Ising model on the fcc lattice, with J₁, J₃, J₄ and J₆

The infinite fcc lattice consists of the integer points (x, y, z) with x + y + z even, with metric R² = x² + y² + z². Each site has a spin σ = ±1, and H = Σ J σᵢσⱼ, counting each pair once, with couplings labelled by symmetry class.

class | R² | example | pairs per site
1 | 2 | (0,0,0) to (1,1,0) | 6
3 | 6 | (0,0,0) to (2,1,1) | 12
4 | 8 | (0,0,0) to (2,2,0) | 6
6 | 12 | (0,0,0) to (2,2,2) | 4

Bound the ground-state energy per site, E₀, for (J₁, J₃, J₄, J₆) = (−5, 2, −3, 1), (−2, 1, 2, 2), (3, −1, 1, 1), (3, 1, −1, −1) and (−10, 4, −2, −1).

With spatial averages C = ⟨σᵢσⱼ⟩, the energy per site is E = 6J₁C₁ + 12J₃C₃ + 6J₄C₄ + 4J₆C₆. An inequality that holds in every state of a small cluster can be averaged over all the cluster's symmetry images. That makes it a linear constraint on these moments in any configuration, periodic or not. Below, a, b, c, … are the values on a cluster's sites, in order, and brackets give the classes of their pairs. Each step adds a constraint that the last optimum violates, and minimizes E again. The steps were picked from a wider search, with the final certificate known.

For (−5, 2, −3, 1), E = −30C₁ + 24C₃ − 18C₄ + 4C₆. Term by term, E ≥ −76 at the moments (C₁, C₃, C₄, C₆) = (1, −1, 1, −1).
On the right triangle a (0,0,0), b (2,2,0), c (1,0,1) [ac in class 1; bc in 3; ab in 4], ⟨(b+c−a)²⟩ = 3 − 2C₁ + 2C₃ − 2C₄ ≥ 1, as the sum is odd, so L₁ = 1 − C₁ + C₃ − C₄ ≥ 0. It was −2 at the last optimum; now linear programming gives E ≥ −40 at (1, −1, −1, −1).
On the triangle a (0,0,0), b (1,1,0), c (−1,0,1) [ab, ac in 1; bc in 3], (b+c−a)² ≥ 1 gives L₂ = 1 − 2C₁ + C₃ ≥ 0. It was −2; now E ≥ −28 at (1, 1, 1, −1).
On (0,0,0), (1,1,0), (2,2,2) [ab in 1; bc in 3; ac in 6], (a−b+c)² ≥ 1 gives L₃ = 1 − C₁ − C₃ + C₆ ≥ 0. It was −2, but (1/3, −1/3, 1/3, −1) still reaches −28.
On a (0,1,−1), b (0,0,0), c (2,0,0), d (0,2,0), e (2,1,1) [ab, ad, ce in 1; bc, bd in a further class 2, with R² = 4; ac, be, de in 3; ae, cd in 4], ⟨(b+d+e−a−c)²⟩ = 5 − 6C₁ + 6C₃ − 4C₄ ≥ 1, so L₄ = 2 − 3C₁ + 3C₃ − 2C₄ ≥ 0. It was −2/3; now E ≥ −22 at (1/3, −1/3, 0, −1).
The certificate is E + 22 = 3L₃ + 9L₄ + (1 + C₆), in which no term is negative. From above, a search of periodic cells suggests σ = −1 only where x + y − z ≡ 0 mod 4 (2-site cell, L1₁ order). Per cell 6 of 12, 12 of 24, 0 of 12 and 8 of 8 pairs are antiparallel, and the moments are (0, 0, 1, −1), so E₀ = −22.
Relative to the ordering energy (a uniformly random configuration’s energy minus this one’s), 22, the gap went 245%, 82%, 27%, 27%, 0, and dropping one constraint reopens it to 27% (L₃) or 27% (L₄). The simpler choice of σ = +1 everywhere has moments (1, 1, 1, 1), so the certificate's nonzero term is 1 + C₆ = 2, and it lies 2 above the lower bound.

For (−2, 1, 2, 2), E = −12C₁ + 12C₃ + 12C₄ + 8C₆. With L₁ to L₄, E ≥ −32 at (0, −1, −1, −1).
On (2,0,0), (0,2,0), (0,0,2) [all pairs in class 4], (a+b+c)² ≥ 1 gives L₅ = 1 + 3C₄ ≥ 0. It was −2; now E ≥ −68/3 at (1/9, −7/9, −1/3, −1).
On the sites of L₃, (a+b+c)² ≥ 1 gives L₆ = 1 + C₁ + C₃ + C₆ ≥ 0. It was −2/3; now E ≥ −20 at (1/3, −1/3, −1/3, −1).
The certificate is E + 20 = 8L₂ + 4L₅ + 4L₆ + 4(1 + C₆). Take σ = −1 only where z ≡ 0, 1 mod 4 (4-site cell). Per cell 8 of 24, 32 of 48, 16 of 24 and 16 of 16 pairs are antiparallel, which matches the optimum, so E₀ = −20.
Relative to the ordering energy, 20, the gap went 60%, 13%, 0, and dropping one constraint reopens it to 13% (L₂), 40% (L₅) or 13% (L₆). For general couplings the multipliers are 4J₃ − 2J₁ on L₂, 2J₄ on L₅, 2J₁ + 8J₃ on L₆ and 4J₆ − 2J₁ − 8J₃ on (1 + C₆). Varying J₄ alone, the proof holds for J₄ ≥ 0.

For (3, −1, 1, 1), E = 18C₁ − 12C₃ + 6C₄ + 4C₆. With L₁ to L₆, E ≥ −36 at (−1, 1, −1/3, −1).
On (0,0,0), (2,2,0), (1,1,2) [ac, bc in 3; ab in 4], (a+b−c)² ≥ 1 gives L₇ = 1 − 2C₃ + C₄ ≥ 0. It was −4/3; now E ≥ −28 at (−1, 1, 1, −1).
On (0,0,0), (1,1,0), (1,0,1) [all pairs in class 1], (a+b+c)² ≥ 1 gives L₈ = 1 + 3C₁ ≥ 0. It was −2; now E ≥ −16 at (−1/3, 1/3, −1/3, −1).
The certificate is E + 16 = 6L₇ + 6L₈ + 4(1 + C₆). Take σ = −1 only where 2x + z ≡ 0, 1 mod 4 (4-site cell, chalcopyrite-like order). Per cell 16 of 24, 16 of 48, 16 of 24 and 16 of 16 pairs are antiparallel, which matches the optimum, so E₀ = −16.
Relative to the ordering energy, 16, the gap went 125%, 75%, 0, and dropping one constraint reopens it to 33% (L₇) or 75% (L₈). For general couplings the multipliers are −12J₃ − 12J₄ on L₃, 6J₄ on L₇, 2J₁ − 4J₃ − 4J₄ on L₈ and 12J₃ + 12J₄ + 4J₆ on (1 + C₆). Varying J₆ alone, the proof holds for J₆ ≥ 0.

For (3, 1, −1, −1), E = 18C₁ + 12C₃ − 6C₄ − 4C₆. With L₁ to L₈, E ≥ −22 at (−1/3, −1, 0, 1).
On (1,2,−1), (0,0,0), (2,1,1) [all pairs in class 3], (a+b+c)² ≥ 1 gives L₉ = 1 + 3C₃ ≥ 0. It was −2; now E ≥ −20 at (−1/3, −1/3, 1, 1).
The certificate is E + 20 = 6L₈ + 4L₉ + 6(1 − C₄) + 4(1 − C₆). Take σ = −1 only where y ≡ 0 mod 2 (2-site cell, L1₀ order). Per cell 8 of 12, 16 of 24, 0 of 12 and 0 of 8 pairs are antiparallel, which matches the optimum, so E₀ = −20.
Relative to the ordering energy, 20, the gap went 10%, 0, and dropping one constraint reopens it to 60% (L₈) or 10% (L₉). The simpler choice of σ = +1 everywhere has moments (1, 1, 1, 1), so the certificate's nonzero terms are L₈ = 4 and L₉ = 4, and it lies 6·4 + 4·4 = 40 above the lower bound.

For (−10, 4, −2, −1), E = −60C₁ + 48C₃ − 12C₄ − 4C₆. With L₁ to L₉, E ≥ −40 at (1/3, −1/3, 0, 1).
On the sites of L₃, (b+c−a)² ≥ 1 gives L₁₀ = 1 − C₁ + C₃ − C₆ ≥ 0. It was −2/3; now E ≥ −112/3 at (1/3, −1/3, 0, 1/3).
On a (1,1,0), b (2,2,0), c (1,0,1), d (0,1,1), e (0,0,2) [ab, ac, ad, cd, ce, de in 1; ae, bc, bd in 3; be in 6], ⟨(b+c+d−a−e)²⟩ = 5 − 8C₁ + 6C₃ − 2C₆ ≥ 1, so L₁₁ = 2 − 4C₁ + 3C₃ − C₆ ≥ 0. It was −2/3; now E ≥ −104/3 at (1/3, −1/3, 0, −1/3).
On the centred hexagon a (0,1,−1), b (1,2,−1), c (0,0,0), d (1,1,0), e (2,2,0), f (1,0,1), g (2,1,1) [ab, ac, ad, bd, be, cd, cf, de, df, dg, eg, fg in 1; ae, af, bc, bg, cg, ef in 3; ag, bf, ce in 4], ⟨(b+c+d+g−a−e−f)²⟩ = 7 − 12C₁ + 12C₃ − 6C₄ ≥ 1, so L₁₂ = 1 − 2C₁ + 2C₃ − C₄ ≥ 0. It was −1/3; now E ≥ −92/3 at (1/3, −1/3, −1/3, −1/3).
On a (0,0,0), b (2,0,0), c (1,1,0), d (0,2,0), e (1,0,1), f (0,1,1), g (2,1,1), k (1,2,1), l (0,0,2), m (2,2,2), add these lines, whose means follow the arrows:
  −(bc + be + cd + df + el + fl) − 2(ac + ae + af + cg + ck + eg + fk + gm + km) → −24C₁
  3cm + 2(ag + ak) + bf + cl + de + em + fm → 12C₃
  bd + bl + bm + dl + dm + lm → 6C₄
  −2am → −2C₆
Over 2¹⁰ states the least sum is −12, so L₁₃ = 6 − 12C₁ + 6C₃ + 3C₄ − C₆ ≥ 0. It was −2/3; now E ≥ −30 at (1/2, 0, 0, 0).
The certificate is E + 30 = 3L₂ + 3L₁₁ + 15L₁₂ + L₁₃. Take σ = −1 only where x + y − z ≡ 0, 2 mod 8 (4-site cell). Per cell 6 of 24, 24 of 48, 12 of 24 and 8 of 16 pairs are antiparallel, which matches the optimum, so E₀ = −30.
Relative to the ordering energy, 30, the gap went 33%, 24%, 16%, 2.2%, 0, and dropping one constraint reopens it to 1.2% (L₂), 4.0% (L₁₁), 16% (L₁₂) or 2.2% (L₁₃). As C₆ = −(3/2)L₂ − (3/2)L₁₁ + (3/2)L₁₂ + (1/2)L₁₃, any configuration within ε of E₀ has −(1/2)ε ≤ C₆ ≤ (1/2)ε.

The searches whose results were kept took 2 s.